Rydberg blockade on a king's graph with vacancies (14 atoms), at detuning Δ = 1

14 atoms sit on a square grid of spacing 1 (dots are empty):
  1  2  3  .  4
  .  5  .  6  .
  7  8  9 10 11
  . 12 13 14  .
A radius of 1.6 blockades 28 pairs. No such pair may be doubly excited. In units of half the Rabi frequency, H = −Σ σˣᵢ − Δk on the allowed configurations, where k counts excited atoms and Δ = 1. Bound the lowest energy E₀.

Bounds, including those on Hψ/ψ, ⟨k⟩ and the cliques' levels, are rounded outwards (lower ones down, upper ones up). Widths come from the printed bounds.

Keeping the blockade only inside the cliques {1,2,5}, {3}, {4,6}, {7,8,12}, {9,10,13,14}, {11} enlarges the space, which can only lower the energy. Each clique is then a superatom whose drive grows as √size, with lowest level −(1 + √(1 + 4×4))/2 > −2.562, −(1 + √(1 + 4×3))/2 > −2.303, −(1 + √(1 + 4×2))/2 = −2 and −(1 + √(1 + 4×1))/2 > −1.619, so E₀ ≥ −2.562 − 2×2.303 − 2 − 2×1.619 = −12.406.

Off-diagonal elements are ≤ 0, so E₀ ≥ min Hψ/ψ for any ψ > 0 (Barta). The N(k) configurations with k excitations leave at most F(k) atoms free to be excited. Take ψ = 0.83ᵏ. Then Hψ/ψ (last column) is lowest for an excited set that leaves the most free:
k | N | such a set | its free atoms | F | −k/0.83 − k − 0.83F ≥
0 | 1 | {} | {1…14} | 14 | −11.62
1 | 14 | {4} | {1,2,3,5,7…14} | 12 | −12.17
2 | 63 | {1,3} | {4,7…14} | 9 | −11.88
3 | 113 | {1,3,4} | {7…14} | 8 | −13.26
4 | 81 | {1,3,4,7} | {9,10,11,13,14} | 5 | −12.97
5 | 21 | {1,3,4,7,11} | {9,13} | 2 | −12.69
6 | 2 | {1,3,4,7,9,11} | {} | 0 | −13.23
So this ψ gives E₀ ≥ −13.26. From above, ψ = 1ᵏ weights the rows by N×1ᵏ ≈ 1, 14, 63, 113, 81, 21, 2. The unrounded weights give ⟨k⟩ ≥ 3.118, so E₀ ≤ −(1 + 2/1)⟨k⟩ ≤ −9.35.

Now let ψ be any function of k. Barta gives E₀ ≥ −12.86 if every ratio r(k) = ψ(k+1)/ψ(k) has F(k)r(k) ≤ 12.86 − k − k/r(k−1). Rounding each down:
  r(0) = 12.86/14 → 0.918
  r(1) = (12.86 − 1 − 1/0.918)/12 → 0.897
  r(2) = (12.86 − 2 − 2/0.897)/9 → 0.958
  r(3) = (12.86 − 3 − 3/0.958)/8 → 0.841
  r(4) = (12.86 − 4 − 4/0.841)/5 → 0.82
  r(5) = (12.86 − 5 − 5/0.82)/2 → 0.881
and finally 12.86 − 6 − 6/0.881 ≈ 0.050 ≥ 0. This is a tridiagonal eigenproblem with squared off-diagonals (k+1)F(k) = 14, 24, 27, 32, 25, 12. Rayleigh's upper bound replaces F(k) by its mean (k+1)N(k+1)/N(k), giving 14, 2²×63/14 ≈ 18.0, 3²×113/63 ≈ 16.1, 4²×81/113 ≈ 11.5, 5²×21/81 ≈ 6.48, 6²×2/21 ≈ 3.43.

Or each excited atom brings its own factor:
atoms | neighbours | factor | true occupation ≈
4 | 4: {6} | 1.28 | 0.72
1 | 1: {2,5} | 1.28 | 0.68
2 | 2: {1,3,5} | 0.44 | 0.02
3 | 3: {2,5,6} | 1.28 | 0.67
7 | 7: {5,8,12} | 1.13 | 0.58
11 | 11: {6,10,14} | 1.13 | 0.58
12 | 12: {7,8,9,13} | 0.54 | 0.04
14 | 14: {9,10,11,13} | 0.61 | 0.04
6 | 6: {3,4,9,10,11} | 0.62 | 0.002
8 | 8: {5,7,9,12,13} | 0.54 | 0.04
10 | 10: {6,9,11,13,14} | 0.46 | 0.04
13 | 13: {8,9,10,12,14} | 0.8 | 0.25
5 | 5: {1,2,3,7,8,9} | 0.44 | 0.002
9 | 9: {5,6,8,10,12,13,14} | 0.8 | 0.24
Of the 295 configurations, none is worse than the first of these three:
  {5,6,12,14} excited, none free: −4 − 1/0.44 − 1/0.62 − 1/0.54 − 1/0.61 ≥ −11.377
  {2,6,12,14} excited, none free: −4 − 1/0.44 − 1/0.62 − 1/0.54 − 1/0.61 ≥ −11.377
  {2,6,8,14} excited, none free: −4 − 1/0.44 − 1/0.62 − 1/0.54 − 1/0.61 ≥ −11.377
So E₀ ≥ −11.377, against −13.26 with one factor.

Barta's and Rayleigh's bounds, each optimized separately, with parameters counted after symmetry and widths relative to the 4.355 that driving provably gains below −6:
  ψ(k), from the two tridiagonal eigenvalues (6 parameters): [−12.8546, −9.4716], 78%
  a factor per excited atom (14 parameters): [−11.3611, −10.3276], 24%
  × a function of k (19 parameters): [−11.0625, −10.3330], 17%
  × a factor per free atom (31 parameters, 0.2 s): [−10.4385, −10.3526], 2.0%
  × pair factors at distance 2 in the blockade graph (56 parameters, 0.2 s): [−10.4258, −10.3527], 1.7%
  eigenvector (all 295 configurations): [−10.3551, −10.3550]

Eigenvectors also give E₀ ≥ −9.4299 at Δ = 0.75 and −11.3744 at 1.25. By concavity in Δ, the ground state's ⟨k⟩ lies between 4(10.355 − 9.4299) = 3.7004 and 4(11.3744 − 10.355) = 4.0776.